The Hartree–Fock weight in H₂BLi, from energy moments

H₂BLi is planar (yz), with B–Li in that order along the twofold axis z. It has B–H = 1.22 Å, B–Li = 2.19 Å and ∠HBLi = 125°. Ĥ is the Coulomb Hamiltonian of 6 electrons (4 more are frozen) in 10 orbitals: 3a₁² 1b₂² 4a₁² of Hartree–Fock (RHF) in cc-pVDZ, and the span of their 7 most occupied MP2 natural virtuals. Its rounded integrals define a finite-basis problem, not the continuum one. Energies are in mEh, with totals counted from E(RHF) = −33.214 Eh. The Fock levels are 3a₁ −605 (48% on B), 1b₂ −412 (51% on H), 4a₁ −260 (67% on B), 1b₁ 206 (92% on B), 5a₁ 367 (66% on Li), 2b₂ 486, 3b₂ 574, 6a₁ 631 (50% on B), 2b₁ 705 and 7a₁ 757. Percentages are uncertified weights of orbitals on sets of like atoms and, below, of vectors in excitations i → a of the RHF determinant (only the largest are listed).

ψ is the lowest of 1338 ¹A₁ states (in C₂v), with energy E₀. Bound w = |⟨Φ|ψ⟩|², for the RHF determinant Φ, from its Lanczos coefficients a_k (diagonal) and b_k, which encode its energy moments, and a sharp floor under the second level. Bounds are rounded outwards. Widths are taken from the printed bounds; other table entries, intermediate steps and diagnostics use unrounded values.

As exceptions, (V/D)², the share of the variance and the share of the slack come from the printed numbers.

The second ¹A₁ level (89% 4a₁² → 1b₁²), rounded down, is β = 265. A verified Cholesky factorization of Ĥ − β plus a rank-one term proves that only ψ lies below it (this step needs the whole matrix, and is not timed below). So w is Φ's whole weight below 265. These are the heaviest excitations in ψ, each with the norm V and mean energy D of its part of ĤΦ, and the first-order weight (V/D)² (all uncertified):
excitation | coupling V | energy D | (V/D)² | weight in ψ
4a₁² → 1b₁² | 44 | 335 | 0.017 | 0.011
4a₁² → 5a₁² | 86 | 717 | 0.014 | 0.0094
3a₁ 1b₂ → 3b₂ 6a₁ | 111 | 1710 | 0.0042 | 0.0045
3a₁ 4a₁ → 1b₁² | 42 | 670 | 0.0039 | 0.0032
1b₂ 4a₁ → 5a₁ 3b₂ | 85 | 1167 | 0.0053 | 0.0032

Their V² make up 28% of the variance, b₁² = 330.96². With a₁ = 0, Cantelli's inequality gives w ≥ 265²/(265² + 330.96²) ≈ 0.390. Next, a₂ = 1490.65, so the Ritz values are 745.325 ∓ √(745.325² + 330.96²) = −70.18 and 1560.83. As E₀ is below the first, averaging (Ĥ − 1560.83)² in Φ gives w ≤ (330.96² + 1560.83²)/1631.01² ≈ 0.957 (Gauss). For the other side, the pivots of the Lanczos matrix minus β start from d₁ = −265, with d₂ = 1490.65 − 265 + 330.96²/265 = 1639.0. Closing the chain with a* = β + b₂²/d₂ = 265 + 553.90²/1639.0 = 452.2 makes β an eigenvalue, with the levels −104.8, 265 and 1782.7 (Gauss–Radau) and the lowest eigenvector (1, −0.3168, 0.3150). No spectrum with these moments has less weight below β (Chebyshev–Markov–Stieltjes), so w ≥ 1/(1 + 0.3168² + 0.3150²) ≈ 0.833.

Repeating this for 9 steps (14 ms to find a_k and b_k), the lowest levels also enclose E₀ (Lehmann, Ritz). The last column uses the uncertified w = 0.93361:
k | a_k | b_k | d_k | a* | E₀ ≥ | E₀ ≤ | w ≥ | w ≤ | width/(1 − w)
1 | 0 | 331 | −265 | −148 | −413.4 | 0 | 0.390 | 1 | 9.2
2 | 1491 | 554 | 1639 | 452 | −104.9 | −70.1 | 0.833 | 0.957 | 1.9
3 | 2056 | 1001 | 1604 | 890 | −84.4 | −76.9 | 0.910 | 0.946 | 0.54
4 | 2090 | 995 | 1200 | 1090 | −81.2 | −79.0 | 0.926 | 0.940 | 0.21
5 | 2529 | 1240 | 1439 | 1334 | −80.35 | −79.63 | 0.9314 | 0.9367 | 0.080
6 | 2530 | 1200 | 1196 | 1470 | −80.15 | −79.88 | 0.9330 | 0.9353 | 0.035
7 | 2553 | 1254 | 1083 | 1716 | −80.087 | −79.990 | 0.93346 | 0.93442 | 0.014
8 | 2485 | 1141 | 770 | 1958 | −80.075 | −80.043 | 0.93357 | 0.93394 | 0.0056
9 | 2679 | 1147 | 721 | 2091 | −80.0724 | −80.0636 | 0.93360 | 0.93372 | 0.0018

At k = 3, 66% of the slack is in the lower bound, whose spectrum puts 0.046 at 265. The true second level has 0.0074, and the heaviest excited levels have 0.0074 at 265 (89% 4a₁² → 1b₁²), 0.0067 at 650 (77% 4a₁² → 5a₁²) and 0.0024 at 1655 (7.6% 3a₁ 1b₂ → 2b₂ 7a₁), uncertified. Lowering β to 92 or −11 would leave w ≥ 0.837 or 0.536. Knowing E₀ = −80.07 would give Eckart's w ≥ 265/345.07 ≈ 0.767, and Gordon's w ≤ 1/(1 + (80.07/330.96)²) ≈ 0.945, and then [0.918, 0.938] at k = 2, [0.9302, 0.9351] at k = 3 and [0.9328, 0.9343] at k = 4.

Varying B–Li, with new orbitals each time:
B–Li | b₁ | a₂ | b₂ | β | w ≥ (Cantelli) | w at k = 2 | w later | heaviest excitation
1.90 Å | 336 | 1508 | 557 | 253 | 0.361 | [0.825, 0.957] | [0.9316, 0.9344] at k = 6 | 1.3% 4a₁² → 1b₁²
2.19 Å | 331 | 1491 | 554 | 265 | 0.390 | [0.833, 0.957] | [0.9330, 0.9353] at k = 6 | 1.1% 4a₁² → 1b₁²
2.60 Å | 325 | 1454 | 558 | 253 | 0.377 | [0.822, 0.957] | [0.9287, 0.9310] at k = 6 | 1.6% 4a₁² → 5a₁²
3.00 Å | 320 | 1432 | 572 | 205 | 0.290 | [0.777, 0.957] | [0.9173, 0.9215] at k = 6 | 2.9% 4a₁² → 5a₁²
3.50 Å | 317 | 1421 | 594 | 144 | 0.170 | [0.685, 0.957] | [0.8934, 0.8983] at k = 7 | 5.7% 4a₁² → 5a₁²